Lowest energy at 2 flux quanta per cell in a rectangular lattice with plane group p2mg

A spinless charge in the infinite plane has H = (−i∇ − A)² + V, with

V = −0.8 C₁ − 0.6 C₂
C₁ = sin x sin y
C₂ = sin x sin 2y

The coordinates are the phases bᵢ·r of the cell's reciprocal basis, so ∇² = ∂x² + 1.5∂y², with energies in units of ħ²b₁²/2m. Reciprocal vectors G = (h, j) have integer entries, and |G|² = h² + 1.5j². Lengths are in units of 1/b₁. The field B = curl A is uniform, and B times the cell's area is 2π × 2. Bound the bottom E₀ of the spectrum.

Bounds are rounded outwards (lower ones down, upper ones up) unless marked ≈, and the factors exp(−X/2) and √(1 − exp(−X)) below are rounded up. Percentages come from the printed numbers.

The cell's area is 4π²/√1.5, so B ≈ 0.3898484, and without V the Landau levels are (2n + 1)B. Term by term V ≥ −(0.8×1 + 0.6×1) = −1.4, and subdividing the cell proves V ≥ v = −1.22. Hence E₀ ≥ B + v ≥ −0.831. By the diamagnetic inequality, E₀ is also at least its value with no field, which plane waves put above −0.078. To mix the two, let K = (−i∇ − A)² ≥ B and write H = 0.5K + (0.5K + V). The bracket is at least the bottom of −0.5∇² + V, which plane waves put above −0.159. So E₀ ≥ 0.5B − 0.159 ≥ 0.035, better than either.

Let P project on the lowest Landau level. It turns a wave exp(iG·r) into exp(−X/2) times a unitary, with X = |G|²/2B. These are the waves of V and V²:

wave | G² | sum of coefficients' sizes ≤ | X | exp(−X/2) ≤
C₁ | 2.5 | 1 | 3.206 | 0.202
C₂ | 7 | 1 | 8.98 | 0.012
C₃ = cos y | 1.5 | 1 | 1.92 | 0.383
C₄ = cos 2x | 4 | 1 | 5.13 | 0.077
C₅ = cos 2x cos y | 5.5 | 1 | 7.05 | 0.030
C₆ = cos 2y | 6 | 1 | 7.70 | 0.022
C₇ = cos 2x cos 2y | 10 | 1 | 12.8 | 0.002
C₈ = cos 3y | 13.5 | 1 | 17.3 | 0.001
C₉ = cos 2x cos 3y | 17.5 | 1 | 22.4 | 0.001
C₁₀ = cos 4y | 24 | 1 | 30.8 | 0.001
C₁₁ = cos 2x cos 4y | 28 | 1 | 35.9 | 0.001

So ‖PVP‖ ≤ 0.8×0.202 + 0.6×0.012 = 0.1688. Each wave leaks out of the level with amplitude √(1 − exp(−X)), so the squared coupling to higher levels is at most (0.8×0.98 + 0.6×1)² ≤ 1.916. It's also at most ‖PV²P‖, and
V² = 0.25 + 0.24 C₃ − 0.25 C₄ − 0.24 C₅ − 0.16 C₆ + 0.16 C₇ − 0.24 C₈ + 0.24 C₉ − 0.09 C₁₀ + 0.09 C₁₁
makes that at most 0.25 + 0.24×0.383 + 0.25×0.077 + 0.24×0.03 + 0.16×0.022 + 0.16×0.002 + 0.24×0.001 + 0.24×0.001 + 0.09×0.001 + 0.09×0.001 ≤ 0.373. The two blocks of H are at least B − 0.1688 ≥ 0.2210 and 3B + v ≥ −0.0505. The 2×2 matrix with that diagonal and squared coupling 0.373 gives E₀ ≥ −0.541, which is no improvement. From above, the level's Gaussian state damps each wave by exp(−X). Centred at (1/2, 1/2)π, where C₁ ≈ 1.00 and C₂ ≈ 0, it gives E₀ ≤ 0.358.

The unitaries for (1, 0) and (0, 1) commute up to exp(±2πi × 1/2), so they reduce to 2×2 clock and shift matrices, times phases exp(iθ₁) and exp(iθ₂). Now let P keep N levels. At each θ, Ritz's method gives an upper bound. Any E < (2N + 1)B + v is a lower one if no eigenvalue falls below it on subtracting [PV²P − (PVP)²]/[(2N + 1)B + v − E] (Schur). The best state's energy is stationary in θ, so a grid of half-spacing δ misses it by at most ½Σ|V(G)|(|h| + |j|)²δ² ≈ 4.30δ², an allowance that the lower bounds include.

N | (2N + 1)B + v | E₀ ≥ | E₀ ≤ | width/(B − E₀) | allowance for θ | time
1 | −0.05 | −0.466 | 0.229 | 321% | 0.0036 | 0.8 s
2 | 0.73 | −0.071 | 0.229 | 138% | 0.0036 | 0.8 s
4 | 2.29 | 0.123 | 0.226 | 48% | 0.00040 | 0.9 s
8 | 5.41 | 0.167 | 0.181 | 6.5% | 4.5×10⁻⁵ | 1.4 s
32 | 24.12 | 0.172957 | 0.173006 | 0.023% | 4.5×10⁻⁵ | 5.3 s

So 0.172957 ≤ E₀ ≤ 0.173006, and the lattice lowers the energy by between 0.216842 and 0.216892. The table's percentages take B − E₀ as 0.216842. The lowest level's upper bound alone finds 74% of the proved 0.216842. At other fields:

flux quanta | B | E₀ | B − E₀
0 | 0 | [−0.078, −0.077] | [0.077, 0.078]
1 | 0.1949 | [0.060, 0.080] | [0.114, 0.135]
2 | 0.3898484 | [0.172957, 0.173006] | [0.216842, 0.216892]
4 | 0.7797 | [0.464, 0.466] | [0.313, 0.316]